Do 5dπ and 5fπ cross in LiH³⁺?

An electron in ℝ³ has H = −½Δ − 3/r_A − 1/r_B in atomic units, with A and B fixed R apart. In ξ = (r_A+r_B)/R and η = (r_B−r_A)/R, the level 5dπ has axial angular momentum m = 1, 2 nodes in ξ and one node in η, and 5fπ has m = 1, one node in ξ and 2 nodes in η (the names are those of the united atom). Are their energies E(R) ever equal?

Bounds are rounded outwards (lower ones down, upper ones up). The column "apart by at least" and the percentage come from the printed bounds.

5dπ starts from charge 4's 5d as −8/25 − 0.003657R². 4pπ and 5dπ never cross, so at large R they end at −9/32 (n = 4 on A) and −9/50 (n = 5 on A), 5dπ with parabolic numbers n₁ = 2, n₂ = 1. There it is about −9/50 − 1/R + 5/(2R²).
5fπ starts from charge 4's 5f as −8/25 − 0.001829R². 3pπ, 4dπ and 5fπ never cross, so at large R they end at −1/2 (n = 3 on A), −9/32 (n = 4 on A) and −9/50 (n = 5 on A), 5fπ with parabolic numbers n₁ = 1, n₂ = 2. There it is about −9/50 − 1/R − 5/(2R²).
These series put 5dπ lower at small R and 5fπ lower at large R.

With E = −2p²/R², 2r_Ar_B(H−E) is the sum of X = −∂(ξ²−1)∂ + 1/(ξ²−1) + p²(ξ²−1) − 4Rξ on ξ > 1 and Y = −∂(1−η²)∂ + 1/(1−η²) + p²(1−η²) − 2Rη on |η| < 1. 5dπ pairs X's third eigenvalue α with Y's second β, and 5fπ the second with the third. As α + β grows with p and vanishes at the level, a level is above a trial energy exactly when its α + β > 0 there. On Laguerre and Legendre series, X and Y are diagonal plus a sum of squares. Dropping the squares beyond a cut gives exact floors under α and β, and zeroing the coefficients beyond it gives ceilings.
At R = 1 and p = 0.4012, 5dπ has α ≤ −6.147 and β ≤ 6.138, so α + β ≤ −0.009; 5fπ has α ≥ −12.114 and β ≥ 12.119, so α + β ≥ 0.005. So 5dπ < −2(0.4012/1)² < 5fπ.
At R = 1.5 and p = 0.603, 5dπ has α ≥ −6.27 and β ≥ 6.30, so α + β ≥ 0.03; 5fπ has α ≤ −12.31 and β ≤ 12.27, so α + β ≤ −0.04. So 5fπ < −2(0.603/1.5)² < 5dπ.
Hence they cross between 1 and 1.5. At 1.5, cuts at N Laguerre and L Legendre terms give:
N | L | 5fπ | 5dπ | apart by at least | time
4 | 4 | [−0.347, −0.323] | [−0.435, −0.319] | overlap | 7 ms
5 | 4 | [−0.329, −0.323] | [−0.390, −0.322] | overlap | 7 ms
6 | 4 | [−0.329, −0.323] | [−0.356, −0.322] | overlap | 6 ms
7 | 4 | [−0.3287, −0.3239] | [−0.3277, −0.3221] | overlap | 7 ms
8 | 6 | [−0.32404, −0.32403] | [−0.32218, −0.32217] | 0.00185 | 7 ms

Bisecting [1, 1.5], with cuts that enclose each level to 1/30 of their difference before rounding:
R | 5dπ | 5fπ | lower | N, L (each the larger of the two levels')
1.2 | [−0.32243, −0.32242] | [−0.32262, −0.32261] | 5fπ | 9, 6
1.1 | [−0.32235, −0.32233] | [−0.32221, −0.32219] | 5dπ | 10, 6
1.15 | [−0.3223928, −0.3223927] | [−0.3224025, −0.3224022] | 5fπ | 10, 7
1.12 | [−0.322364, −0.322363] | [−0.322281, −0.322279] | 5dπ | 10, 6
1.14 | [−0.322384, −0.322383] | [−0.322362, −0.322361] | 5dπ | 10, 6
1.145 | [−0.3223884, −0.3223882] | [−0.3223819, −0.3223816] | 5dπ | 10, 7
1.148 | [−0.3223911, −0.3223909] | [−0.3223942, −0.3223941] | 5fπ | 10, 7
A crossing lies in [1.145, 1.148], a range of 0.26%. The product RE falls as R grows, by the virial theorem, so the energy there is between 1.148×(−0.3224)/1.145 ≥ −0.3233 and 1.145×(−0.32238)/1.148 ≤ −0.3215, using long cuts for 5dπ's floor at 1.148 and its ceiling at 1.145.

There, uncertified, 5dπ has kinetic energy 0.3234, ⟨ξ⟩ = 5.68 and ⟨η⟩ = −0.04 in its eigenfunctions of X and Y, and 5fπ has 0.3271, 7.56 and −0.04, so the slopes differ by 0.0037/1.15 ≈ 0.0032. Both have m = 1, yet the non-crossing rule fails, because α is a further conserved quantity: about −6.18 for 5dπ and −12.2 for 5fπ.

Since RE falls, on a stretch [x, y] the difference 5dπ − 5fπ is at least (y × 5dπ's floor at y − x × 5fπ's ceiling at x)/y:
on [2.86, 3], (2.86×0.331 − 3×0.312)/3 ≥ 0.00355;
on [2.74, 2.86], (2.74×0.331 − 2.86×0.313)/2.86 ≥ 0.00411;
on [2.63, 2.74], (2.63×0.33 − 2.74×0.314)/2.74 ≥ 0.00275;
on [2.534, 2.63], (2.534×0.33 − 2.63×0.315)/2.63 ≥ 0.00295;
on [2.45, 2.534], (2.45×0.329 − 2.534×0.316)/2.534 ≥ 0.00209;
on [2.376, 2.45], (2.376×0.329 − 2.45×0.317)/2.45 ≥ 0.00206;
on [2.31, 2.376], (2.31×0.328 − 2.376×0.318)/2.376 ≥ 0.000888;
on [1.5, 1.5006], (1.5×0.324 − 1.5006×0.3222)/1.5006 ≥ 0.00167.
With 41 more such stretches, not shown, that excludes a crossing from 1.5 to 3.